Two strictly correlated electrons in a nanocrystal of 9 cubes

In continuous space, the density ρ is constant on unit cubes, listed with their lowest corners: A (1,0,0) 0.2, B (0,0,1) 0.2, C (1,0,1) 0.7, D (2,0,1) 0.2, E (1,1,1) 0.2, F (2,1,1) 0.1, G (0,0,2) 0.1, H (1,0,2) 0.2, J (1,1,2) 0.1. Pairs at distance d repel with w = 1/√(d² + 1). V is the least mean repulsion of any plan, a joint distribution of the 2 positions with density ρ.

Bounds on V are rounded outwards (lower ones down, upper ones up), and the constant κ is rounded up. Gaps come from the printed numbers.

With ∫rρ = (3, 1.4, 3.2) and ∫r²ρ = 12.60, the mean d² of a pair is at most 2(12.60 − 21.2/2) = 4.00, which would need a fixed centre of mass. As w is falling and convex in d², V ≥ 0.447.

A plan on cell centres becomes a continuous one, with the same distances, when all particles slide together across their cells. This one gives V ≤ 0.591:
probability | cells | d² | repulsion, rounded
0.1 | AC | 1 | 0.7071
0.1 | AH | 4 | 0.4472
0.2 | BD | 4 | 0.4472
0.2 | CE | 1 | 0.7071
0.1 | CF | 2 | 0.5774
0.1 | CG | 2 | 0.5774
0.1 | CH | 1 | 0.7071
0.1 | CJ | 2 | 0.5774

For a lower bound, take any plan and round each coordinate up or down at random, independently and without bias, to a mesh of spacing h. That adds a variance of h²/6 on average, so if w″ ≤ κ the repulsion rises by at most κh²/6 for each pair and axis, or κh²/2 in all. Here w″ peaks at d² = 1.5, and κ = 0.203 suffices. Whatever the plan, each cell's weight goes equally to its corners, giving node occupations m. So for any potential u on the nodes, the rounded plan costs at least the mesh bound, Σmu + min(repulsion − Σu), minimized over all their configurations. For h = 1, with an optimal u rounded:
y = 0, z = 0, x = 1, 2: m = 0.025, 0.025; u = 0.031, 0.049
y = 1, z = 0, x = 1, 2: m = 0.025, 0.025; u = 0.062, 0.079
y = 0, z = 1, x = 0, 1, 2, 3: m = 0.025, 0.1375, 0.1375, 0.025; u = 0.031, 0.153, 0.171, 0.049
y = 1, z = 1, x = 0, 1, 2, 3: m = 0.025, 0.1625, 0.175, 0.0375; u = 0.062, 0.184, 0.201, 0.079
y = 2, z = 1, x = 1, 2, 3: m = 0.025, 0.0375, 0.0125; u = 0.062, 0.079, 0.017
y = 0, z = 2, x = 0, 1, 2, 3: m = 0.0375, 0.15, 0.1375, 0.025; u = 0.062, 0.184, 0.201, 0.079
y = 1, z = 2, x = 0, 1, 2, 3: m = 0.0375, 0.1875, 0.1875, 0.0375; u = 0.092, 0.214, 0.231, 0.109
y = 2, z = 2, x = 1, 2, 3: m = 0.0375, 0.05, 0.0125; u = 0.092, 0.109, 0.034
y = 0, z = 3, x = 0, 1, 2: m = 0.0125, 0.0375, 0.025; u = 0, 0.062, 0.079
y = 1, z = 3, x = 0, 1, 2: m = 0.0125, 0.05, 0.0375; u = 0.017, 0.092, 0.109
y = 2, z = 3, x = 1, 2: m = 0.0125, 0.0125; u = 0.03, 0.047
Rounded down, Σmu is 0.3003 and the minimum is 0.1149, with particles at (2, 0, 0) and (1, 1, 2).

Finer meshes, with upper bounds from sliding plans across cells of side h (the best of which stands for V in gap/V), give
h | nodes | mesh bound | κh²/2, rounded up | V ≥ | V ≤ | gap/V | time
1 | 34 | 0.415 | 0.102 | 0.313 | 0.591 | 57% | 0.01 s
1/2 | 153 | 0.464 | 0.026 | 0.438 | 0.504 | 14% | 0.04 s
1/3 | 412 | 0.4741 | 0.0113 | 0.4628 | 0.4913 | 5.8% | 0.2 s
1/4 | 865 | 0.4773 | 0.0064 | 0.4709 | 0.4873 | 3.4% | 0.7 s

Averages over the finest plan (uncertified):
one electron in | its partner's position | distance
A, around (1.5, 0.5, 0.5) | (1.5, 0.7, 2.1) | 1.8
B, around (0.5, 0.5, 1.5) | (2.1, 0.7, 1.6) | 1.8
C, around (1.5, 0.5, 1.5) | (1.5, 1.0, 1.8) | 1.8
D, around (2.5, 0.5, 1.5) | (0.9, 0.7, 1.6) | 1.8
E, around (1.5, 1.5, 1.5) | (1.5, 0.1, 1.6) | 1.7
F, around (2.5, 1.5, 1.5) | (1.2, 0.3, 1.6) | 1.9
G, around (0.5, 0.5, 2.5) | (1.8, 0.7, 1.3) | 1.9
H, around (1.5, 0.5, 2.5) | (1.5, 0.7, 0.9) | 1.8
J, around (1.5, 1.5, 2.5) | (1.5, 0.3, 1.2) | 1.9